Building the Kantorovich potential of three electrons on 7 sites of a simple cubic lattice

A finite lattice model has three electrons, at most one per site. The sites are A (0,1,0), B (1,1,0), C (2,1,0), D (0,0,1), E (0,1,1), F (1,1,1), G (1,2,1). The softened Coulomb pair energy 180/(r + 1) is rounded to w = 90, 75, 66, 60, 56, 52 at squared distances r² = 1, 2, 3, 4, 5, 6. The mean occupations are ρ = A 0.2, B 0.3, C 0.3, D 0.7, E 0.5, F 0.6, G 0.4. A plan is a mixture of configurations (lists of occupied sites) with these means, and V is the least mean repulsion of any plan. No quantum state with these occupations has less.

The pair energies are
   B  C  D  E  F  G
A 90 60 75 90 75 66
B    90 66 75 90 75
C       52 56 75 66
D          90 75 56
E             90 75
F                90

Given any potential u on the sites, call a configuration's repulsion minus its sum of u its net energy. If c is the lowest of the 35 net energies, averaging gives V ≥ c + Σ u_i ρ_i. Start from the Hartree potential Σ_{j≠i} w_ij ρ_j, rounded: u = A 214, B 213, C 175, D 163, E 204, F 198, G 186. The lowest is ACE, with c = 206 − 214 − 175 − 204 = −387, so V ≥ −387 + 568.5 = 181.5.

If every lowest configuration has at most k electrons in a set S, but ρ(S) > k, raising u on S by δ gains δ(ρ(S) − k), until a fuller configuration ties. Each step scans many sets for an S with a large gain. It lists the configurations that are lowest, then one that ties with them soonest and its present net energy. A site written twice counts double, and is raised by 2δ.
1. S = DEF has ρ = 1.8 but gets 1 from ACE. AEF has 2 there, at 255 − 214 − 204 − 198 = −361, so δ = 26. Now u = (214, 213, 175, 189, 230, 224, 186), c = −413, V ≥ 202.3.
2. S = DG has ρ = 1.1 but gets none from ACE, AEF. BEG has 1 there, at 225 − 213 − 230 − 186 = −404, so δ = 9. Now u = (214, 213, 175, 198, 230, 224, 195), c = −413, V ≥ 212.2.
3. S = CDEFG has ρ = 2.5 but gets 2 from ACE, AEF, BEG. CEF has 3 there, at 221 − 175 − 230 − 224 = −408, so δ = 5. Now u = (214, 213, 180, 203, 235, 229, 200), c = −423, V ≥ 214.7.
4. S = D has ρ = 0.7 but gets none from ACE, AEF, BEG, CEF. ADF has 1 there, at 225 − 214 − 203 − 229 = −421, so δ = 2. Now u = (214, 213, 180, 205, 235, 229, 200), c = −423, V ≥ 216.1.
5. S = DEFG has ρ = 2.2 but gets at most 2 from ACE, ADF, AEF, BEG, CEF. DEG has 3 there, at 221 − 205 − 235 − 200 = −419, so δ = 4. Now u = (214, 213, 180, 209, 239, 233, 204), c = −431, V ≥ 216.9.
6. S = BCDFG has ρ = 2.3 but gets at most 2 from ADF, AEF, BEG, CEF, DEG. BDG has 3 there, at 197 − 213 − 209 − 204 = −429, so δ = 2. Now u = (214, 215, 182, 211, 239, 235, 206), c = −435, V ≥ 217.5.
7. S = BDEF has ρ = 2.1 but gets 2 from ADF, BDG, BEG, CEF, DEG. BDE has 3 there, at 231 − 215 − 211 − 239 = −434, so δ = 1. Now u = (214, 216, 182, 212, 240, 236, 206), c = −437, V ≥ 217.6.
8. S = BCDDEFFG has ρ = 4.1 but gets at most 4 from ADF, BDE, BDG, BEF, BEG, CEF, DEG. BDF has 5 there, at 231 − 216 − 212 − 236 = −433, so δ = 4. Now u = (214, 220, 186, 220, 244, 244, 210), c = −453, V ≥ 218.

The lowest configurations can now be mixed into ρ, and such a plan attains the bound:
probability | configuration | repulsion | sum of u
0.3 | CEF | 56 + 75 + 90 = 221 | 674
0.2 | ADF | 75 + 75 + 75 = 225 | 678
0.2 | BDG | 66 + 75 + 56 = 197 | 650
0.2 | DEG | 90 + 56 + 75 = 221 | 674
0.1 | BDF | 66 + 90 + 75 = 231 | 684
Hence V = 0.3·221 + 0.2·225 + 0.2·197 + 0.2·221 + 0.1·231 = 218, which is 66.21 below the mean field, Σ_{i<j} w_ij ρ_i ρ_j = 284.21. Relative to that 66.21, the gap was 55% initially, 8.8% after step 2, 2.9% after step 4, 0.76% after step 6 and 0.60% after step 7.

Since c doesn't depend on ρ, the same u is a tangent bound for every other density:
charge moved | tangent bound | exact | an optimal plan
0.1 from G to C | 218 − 0.1·24 = 215.6 | 215.7 | 0.3 CEF + 0.2 ADF + 0.2 BDG + 0.1 BDF + 0.1 CDE + 0.1 DEG
0.2 from C to E | 218 + 0.2·58 = 229.6 | 229.6 | 0.4 DEG + 0.2 ADF + 0.2 BEF + 0.1 BDF + 0.1 CEF
0.4 from F to E | 218 + 0.4·0 = 218 | 219.7 | 0.3 CDE + 0.2 BEG + 0.2 DEG + 0.1 ADF + 0.1 AEF + 0.1 BDE
0.5 from E to C | 218 − 0.5·58 = 189 | 202.3 | 0.3 CDF + 0.2 ACF + 0.2 BDG + 0.2 CDG + 0.1 BCF